A lower bound on the ³P° energy of In⁴³⁺ from three moments of the distance between electrons

In In⁴³⁺, N = 6 electrons move around a fixed nucleus of charge Z = 49. In atomic units their nonrelativistic Hamiltonian is H = Σ h_i + Σ 1/r_ij, with h = −½∇² − Z/r and the second sum over the 15 pairs. We bound E, the lowest energy with total spin S = 1, orbital angular momentum L = 1 and odd parity, in the continuum and not just in a basis set. H conserves those and the z components of S and L, so we fix them all. States and levels of H always mean those of this sector. Working is shown rounded, but the final bounds have been verified in interval arithmetic from the exact integrals. Bounds on E are rounded outwards, and the windows between them come from the printed numbers. Some other working uses unrounded values, so its last digits may not match, and a number printed as zero may only be small.

Shells and pairs
The levels of h are −Z²/2n², which is −1200.5 for the K shell (1s) and −300.125 for the L shell (2s and 2p). Call everything orthogonal to them external, or X. There h ≥ −Z²/18 = −133.4. The lowest occupation of the shells is K²L⁴, with a one-electron energy of −(3/2)Z² = −3601.5. Its only ³P° term comes from the configuration 1s² 2s 2p³.

The mean of any function of r₁₂ in a pair state is a combination of the direct and exchange radial integrals F^k and G^k of its k-th Legendre component. For Z = 1 these are:
integral | r₁₂ | 1/r₁₂ | 1/r₁₂²
F⁰(1s,1s) | 35/16 | 5/8 | 2/3
F⁰(1s,2s) | 1007/162 | 17/81 | 0.09007
G⁰(1s,2s) | −896/19683 | 16/729 | 512/10935
F⁰(1s,2p) | 2549/486 | 59/243 | 0.08833
G¹(1s,2p) | −896/2187 | 112/2187 | 256/3645
F⁰(2s,2s) | 2167/256 | 77/512 | 4/105
F⁰(2s,2p) | 2001/256 | 83/512 | 17/420
G¹(2s,2p) | −837/256 | 45/512 | 3/56
F⁰(2p,2p) | 1815/256 | 93/512 | 11/210
F²(2p,2p) | −165/256 | 45/512 | 2/21

They scale as 1/Z, Z and Z². Here are the pair states at Z = 49, with the mean number of pairs that the ³P° term has in each.
pair | number | integrals | ⟨r₁₂⟩ | ⟨1/r₁₂⟩ | ⟨1/r₁₂²⟩
1s² ¹S | 1 | F⁰ | 0.04464 | 30.62 | 1601
1s2s ¹S | 1/2 | F⁰ + G⁰ | 0.1259 | 11.36 | 328.7
1s2s ³S | 3/2 | F⁰ − G⁰ | 0.1278 | 9.209 | 103.8
1s2p ¹P° | 3/2 | F⁰ + (1/3)G¹ | 0.1043 | 12.73 | 268.3
1s2p ³P° | 9/2 | F⁰ − (1/3)G¹ | 0.1098 | 11.06 | 155.9
2s² ¹S | 0 | F⁰ | 0.1728 | 7.369 | 91.47
2s2p ¹P° | 1/2 | F⁰ + (1/3)G¹ | 0.1373 | 9.379 | 140.1
2s2p ³P° | 5/2 | F⁰ − (1/3)G¹ | 0.1818 | 6.508 | 54.31
2p² ¹S | 2/3 | F⁰ + (2/5)F² | 0.1394 | 10.62 | 217.2
2p² ³P | 3/2 | F⁰ − (1/5)F² | 0.1473 | 8.039 | 80.03
2p² ¹D | 5/6 | F⁰ + (1/25)F² | 0.1442 | 9.073 | 134.9
The pairs 2s² ¹S and 2p² ¹S have the same symmetry. The element between them, −G¹(2s,2p)/√3, is 0.03852 for r₁₂ and −2.486 for 1/r₁₂.

The upper bound
Summed over the pairs, the repulsion is 30.62 + (1/2)·11.36 + (3/2)·9.209 + (3/2)·12.73 + (9/2)·11.06 + (1/2)·9.379 + (5/2)·6.508 + (2/3)·10.62 + (3/2)·8.039 + (5/6)·9.073 = 166.7, so the hydrogenic state has the energy −3434.8. With Z − q in place of Z in its orbitals, it has −(3/2)(Z² − q²) + 3.401(Z − q). That is least at q = 1.13, and gives E ≤ −3436.7. Hydrogenic orbitals with the separate charges 48.6 for 1s, 47.4 for 2s and 46.3 for 2p, made orthogonal in order of n, give E ≤ −3438.1.

A first lower bound
Bazley's inequality says that 1/r₁₂ ≥ Π(Π r₁₂ Π)⁻¹Π for any projector Π on pair states. For each pair we may choose Π according to where the other electrons are, since that commutes with everything that acts on the pair. Take Π to project on the KK, KL or LL pair states, whichever makes the number of K electrons 2. The resulting Hamiltonian conserves the occupation of the shells. With two K electrons, each pair within the K and L shells keeps a repulsion of 1/⟨r₁₂⟩. The exception is 2s² ¹S with 2p² ¹S, whose 2 × 2 matrix has to be inverted. That gives them 6.169 and 7.643, with −1.704 between them. All other pairs keep nothing.

In K²L⁴ the repulsion kept is 22.40 + (1/2)·7.941 + (3/2)·7.826 + (3/2)·9.592 + (9/2)·9.105 + (1/2)·7.285 + (5/2)·5.502 + (2/3)·7.643 + (3/2)·6.788 + (5/6)·6.937 = 131.9, which gives an energy of −3469.6. In K²L³X, the K and L electrons must have spin 1/2 or 3/2. Of such terms, 1s² 2s² 2p with 1s² 2p³ ²P° keeps the least repulsion, 22.40 + 7.941 + 3·7.826 + (1/2)·9.592 + (3/2)·9.105 + 6.169 + (1/2)·7.285 + (3/2)·5.502 = 90.3 in 1s² 2s² 2p, likewise 98.8 in 1s² 2p³, and −1.4 between them. The lower eigenvalue of that matrix is 90.1. In the same way, each other occupation that occurs in the sector has a floor under its energy.
occupation | one-electron energy ≥ | lowest term | repulsion kept | floor
K²L³X | −3434.8 | 1s² 2s² 2p with 1s² 2p³ ²P° | 90.1 | −3344.7
K²L²X² | −3268.0 | 1s² 2s² with 1s² 2p² ¹S | 59.6 | −3208.4
KL⁵ | −2701.1 | – | 0 | −2701.1
KL⁴X | −2534.4 | – | 0 | −2534.4
KL³X² | −2367.7 | – | 0 | −2367.7
L⁶ | −1800.8 | – | 0 | −1800.8
L⁵X | −1634.0 | – | 0 | −1634.0
L⁴X² | −1467.3 | – | 0 | −1467.3
Of the remaining occupations that symmetry doesn't rule out, K²LX³ has the lowest floor, −3063.2.
Every floor is higher, so E ≥ −3469.6.

Spending the spare energy
The other occupations have energy to spare, and we can trade it for more repulsion in the lowest one. Write V = 1/r₁₂, W = Π(Π r₁₂ Π)⁻¹Π and Q = 1 − Π. Bazley's inequality loses Δ = ΠVΠ − W. For any operator Y, expanding (1 − r₁₂Y)†V(1 − r₁₂Y) ≥ 0 gives V ≥ Y + Y† − Y†r₁₂Y. With Y = (1 − τ)W + τVΠ, that is V ≥ ΠVΠ − (1 − τ)²Δ + τ(QVΠ + ΠVQ). The last term takes the pair out of Π, and we remove it by completing a square with any κ > 0:
V ≥ ΠVΠ − (1 − τ)²Δ − τ²σ²/κ − κQ, where σ² = ΠV²Π − (ΠVΠ)².
The best τ is Δκ/(Δκ + σ²), which recovers τΔ. In return, a pair that is outside Π now attracts with strength κ. We use this only where the other electrons' shells are those of K²L⁴ less a pair in Π, with its own κ and τ for KK, KL and LL pairs, and keep Bazley's inequality elsewhere.

For example, 1s2p ³P° has Δ = 11.06 − 1/0.1098 = 1.96 and σ² = 155.9 − 11.06² = 33.5. For small κ a class of pairs recovers about κΔ²/σ². Summed over the pairs:
pairs | Δ | σ² | Δ²/σ²
KK | 8.22 | 663 | 0.10
KL | 17.3 | 438 | 0.68
LL | 9.21 | 188 | 0.45

Each other occupation pays for every pair whose removal leaves the same shells as removing a pair from K²L⁴. Its spare energy, the height of its floor above −3469.6, has to cover both that payment and the gain in the bound.
occupation | spare energy | payment
K²L³X | 124.9 | 2κ_KL + 3κ_LL
K²L²X² | 261.1 | κ_LL
KL⁵ | 768.4 | 5κ_KK + 10κ_KL
KL⁴X | 935.2 | κ_KK + 4κ_KL
KL³X² | 1102 | κ_KL
L⁶ | 1669 | 15κ_KK
L⁵X | 1836 | 5κ_KK
L⁴X² | 2002 | κ_KK

The occupation with the least to spare for each payment is K²L³X. A unit of its spare energy buys at first 0.68/2 = 0.34 from KL pairs or 0.45/3 = 0.15 from LL pairs. It pays nothing for KK pairs, so only the other occupations limit κ_KK. We optimize the prices in several forms, to two digits, and note which occupation has the least left over.
form | κ_KK | κ_KL | κ_LL | least left over | gain
all equal | 22 | 22 | 22 | K²L³X | 14.6
only KK pairs | 110 | 0 | 0 | L⁶ | 4.7
only KK and KL pairs | 50 | 50 | 0 | KL⁵ | 14.6
only KK and LL pairs | 110 | 0 | 38 | K²L³X | 10.7
all free | 90 | 30 | 15 | KL⁵ | 17.6

The proof
KK pairs: σ²/κ is 663/90 = 7.36, so take τ = 0.53 ≈ 8.22/(8.22 + 7.36). The loss is 0.47²·8.22 + 0.53²·7.36 = 3.89.
KL pairs: σ²/κ is 438/30 = 14.6, so take τ = 0.54 ≈ 17.3/(17.3 + 14.6). The loss is 0.46²·17.3 + 0.54²·14.6 = 7.92.
LL pairs: σ²/κ is 188/15 = 12.6, so take τ = 0.42 ≈ 9.21/(9.21 + 12.6). The loss is 0.58²·9.21 + 0.42²·12.6 = 5.31.
So K²L⁴ keeps a repulsion of 166.7 − 17.2 = 149.5, for an energy of −3452.0. After paying, the lowest other floors are −2701.1 − 5·90 − 10·30 = −3451.1 for KL⁵, −3344.7 − 2·30 − 3·15 = −3449.7 for K²L³X and −3208.4 − 15 = −3223.4 for K²L²X².

Result
−3452.0 ≤ E ≤ −3438.1. The window of 13.9 is 8.3% of the hydrogenic state's repulsion, where Bazley's inequality alone left 31.5.